A sum of squares for a compass model on a square with a triangular roof

Each site has a spin ½ with Pauli matrices X, Y, Z, and a string is a product of these. Enclose the lowest eigenvalue E₀ of
  (a) H = Z₁Z₂ + 2Y₁Y₄ + 2X₁X₅ + 2X₂X₃ + 2Y₂Y₅ + Z₃Z₄
  (b) H = 2Z₁Z₂ + 2X₁X₄ + 2Y₁Y₅ + Y₂Y₃ + 2X₂X₅ + 2Z₃Z₄

Bounds are rounded outwards (lower ones down, upper ones up). Unless stated otherwise, percentages come from the rounded numbers as printed.

(a) Giving each term its own lowest eigenvalue, E₀ ≥ −10. The aim is to write the energy as a constant plus squares A†A, whose means cannot be negative. In A†A, two strings with real coefficients leave a cross term only if they commute, and a relative factor i reverses that. Take
  A₁ = 2Y₁Z₃X₄ + 2X₂Y₃Z₄ + 3Z₁Y₄X₅ − 4X₁Y₂Z₅ + 3Z₂X₃Y₅
    A₁² = 42 − 8Y₁X₂X₃Y₄ − 12X₁Z₃Z₄X₅ − 12Y₂Z₃Z₄Y₅ − 24Y₁Y₂Y₄Y₅ − 24X₁X₂X₃X₅
  A₂ = 6 + Z₁Z₂ + 2Y₁Y₄ + 2X₁X₅ + 2X₂X₃ + 2Y₂Y₅ + Z₃Z₄
    A₂² = 54 + 12Z₁Z₂ + 24Y₁Y₄ + 24X₁X₅ + 24X₂X₃ + 24Y₂Y₅ + 12Z₃Z₄ + 2Z₁Z₂Z₃Z₄ + 8Y₁X₂X₃Y₄ + 8Y₁Y₂Y₄Y₅ + 8X₁X₂X₃X₅ + 4X₁Z₃Z₄X₅ + 4Y₂Z₃Z₄Y₅
Let W = A₁² + 3A₂², and compare it with the energy term by term:
operator | coefficient in W | in 36H
Z₁Z₂ | 3·12 = 36 | 36
Y₁Y₄ | 3·24 = 72 | 72
X₁X₅ | 3·24 = 72 | 72
X₂X₃ | 3·24 = 72 | 72
Y₂Y₅ | 3·24 = 72 | 72
Z₃Z₄ | 3·12 = 36 | 36
Y₁X₂X₃Y₄ | −8 + 3·8 = 16 | 0
X₁Z₃Z₄X₅ | −12 + 3·4 = 0 | 0
Y₂Z₃Z₄Y₅ | −12 + 3·4 = 0 | 0
Y₁Y₂Y₄Y₅ | −24 + 3·8 = 0 | 0
X₁X₂X₃X₅ | −24 + 3·8 = 0 | 0
Z₁Z₂Z₃Z₄ | 3·2 = 6 | 0
1 | 42 + 3·54 = 204 | 0
So 36H = W − 204 − 16Y₁X₂X₃Y₄ − 6Z₁Z₂Z₃Z₄. As ⟨W⟩ ≥ 0 and no string's mean exceeds 1 in size, E₀ ≥ (−204 − 16 − 6)/36 = −113/18 ≥ −6.2778.

For an upper bound, take these blocks side by side (unnormalized, with Z = 1 on ↑):
  (5 + 2i)|↑↑↑⟩ − 4i|↑↑↓⟩ + (−5 + 2i)|↑↓↑⟩ + (3 + 5i)|↑↓↓⟩ + (3 − 2i)|↓↑↑⟩ − 7|↓↑↓⟩ + (1 + i)|↓↓↑⟩ + (6 − 2i)|↓↓↓⟩ on sites 1, 2 and 5, with ⟨Y₁⟩ = −87/106, ⟨X₂⟩ = −41/53, ⟨X₁X₅⟩ = −1/2, ⟨Z₁Z₂⟩ = −19/106, ⟨Y₂Y₅⟩ = −31/53
  3|↑↑⟩ + 4i|↑↓⟩ + 4|↓↑⟩ + 3i|↓↓⟩ on sites 3 and 4, with ⟨X₃⟩ = ⟨Y₄⟩ = 24/25, ⟨Z₃Z₄⟩ = −7/25
A term's mean is the product of its parts' means in the blocks. This gives ⟨H⟩ = −19/106 + 2·(−87/106)·(24/25) + 2·(−1/2) + 2·(−41/53)·(24/25) + 2·(−31/53) − 7/25 ≤ −5.6901.

Hence −6.2778 ≤ E₀ ≤ −5.6901, a gap of 10% of the trial energy's depth below the spectrum's mean (at 0). Numerically (uncertified) E₀ ≈ −5.8416, so the lower bound has 74% of the slack. Of the unrounded lower bound's slack in the ground state, in shares rounded to add up, the squares in turn hold 47%, under 1%, and the leftover terms 53%.

(b) Term by term, E₀ ≥ −11. Take
  A₁ = 2X₁X₄ + Y₂Y₃ − 3iY₂X₃Z₄ − 6iX₁Z₃Y₄ − 4iZ₂Y₃X₅ + 4iY₁X₂Z₅ − 4iZ₁X₄Y₅
    A₁†A₁ = 98 − 32X₁Y₂Y₃X₄ + 18Z₃Z₄ − 16Z₁X₂X₄Z₅ − 16Y₁Y₅ + 8X₂X₅ + 8Y₁Z₂Y₃Z₅ − 24X₂Z₃Z₄X₅ − 48Y₁Z₃Z₄Y₅ − 32Y₁Y₂Y₃Y₅ − 32X₁X₂X₄X₅
  A₂ = 9 + 4Z₁Z₂ + 4X₁X₄ + 4Y₁Y₅ + 2Y₂Y₃ + 2X₂X₅ + 3Z₃Z₄ − iY₁X₂Z₅
    A₂†A₂ = 147 + 72Z₁Z₂ + 72X₁X₄ + 68Y₁Y₅ + 36Y₂Y₃ + 44X₂X₅ + 54Z₃Z₄ + 24Z₁Z₂Z₃Z₄ + 16X₁Y₂Y₃X₄ + 16X₁X₂X₄X₅ + 8Z₁X₂X₄Z₅ + 16Y₁Y₂Y₃Y₅ + 24Y₁Z₃Z₄Y₅ − 4Y₁Z₂Y₃Z₅ + 12X₂Z₃Z₄X₅
  A₃ = 3Z₁Z₂ − 2Z₃Z₄ + 2iZ₁Y₂X₅ − iX₁Z₂Y₅
    A₃†A₃ = 18 − 12Z₁Z₂Z₃Z₄ + 12X₂X₅ + 6Y₁Y₅
Let W = A₁†A₁ + 2A₂†A₂ + 4A₃†A₃:
operator | in W | in 72H
Z₁Z₂ | 2·72 = 144 | 144
X₁X₄ | 2·72 = 144 | 144
Y₁Y₅ | −16 + 2·68 + 4·6 = 144 | 144
Y₂Y₃ | 2·36 = 72 | 72
X₂X₅ | 8 + 2·44 + 4·12 = 144 | 144
Z₃Z₄ | 18 + 2·54 = 126 | 144
X₁Y₂Y₃X₄ | −32 + 2·16 = 0 | 0
Z₁X₂X₄Z₅ | −16 + 2·8 = 0 | 0
Y₁Z₂Y₃Z₅ | 8 + 2·(−4) = 0 | 0
X₂Z₃Z₄X₅ | −24 + 2·12 = 0 | 0
Y₁Z₃Z₄Y₅ | −48 + 2·24 = 0 | 0
Y₁Y₂Y₃Y₅ | −32 + 2·16 = 0 | 0
X₁X₂X₄X₅ | −32 + 2·16 = 0 | 0
Z₁Z₂Z₃Z₄ | 2·24 + 4·(−12) = 0 | 0
1 | 98 + 2·147 + 4·18 = 464 | 0
So 72H = W − 464 + 18Z₃Z₄. Thus E₀ ≥ (−464 − 18)/72 = −241/36 ≥ −6.6945.

For an upper bound, start from the uniform mixture with Z₃Z₄ = X₂X₅ = −1. With c = cos θ and s = sin θ, U = exp(iθG/2) has U†PU = cP + i·sPG if P anticommutes with G. Apply U in turn for
  G = Y₁X₂Z₅, c₁ = 21/29, s₁ = −20/29
  G = Z₁Y₂X₅, c₂ = 21/29, s₂ = 20/29
  G = X₁Z₃Y₄, c₃ = 12/13, s₃ = −5/13
  G = Y₂X₃Z₄, c₄ = 40/41, s₄ = 9/41
Only products of the fixed strings have nonzero means in the starting state, so ⟨Z₁Z₂⟩ = −c₁s₂c₃c₄ = −201600/448253, ⟨X₁X₄⟩ = s₃c₄ = −200/533, ⟨Y₁Y₅⟩ = s₁c₃ = −240/377, ⟨Y₂Y₃⟩ = −c₃s₄ = −108/533, ⟨X₂X₅⟩ = −c₁c₂c₄ = −17640/34481, ⟨Z₃Z₄⟩ = −c₃c₄ = −480/533. This gives ⟨H⟩ = 2·(−201600/448253) + 2·(−200/533) + 2·(−240/377) − 108/533 + 2·(−17640/34481) + 2·(−480/533) ≤ −5.9500.

Hence −6.6945 ≤ E₀ ≤ −5.9500, a gap of 13% of the trial energy's depth below the spectrum's mean (at 0). Numerically E₀ ≈ −6.3057, so the lower bound has 52% of the slack. The squares hold 49%, 33%, 5%, and the leftover terms 13%.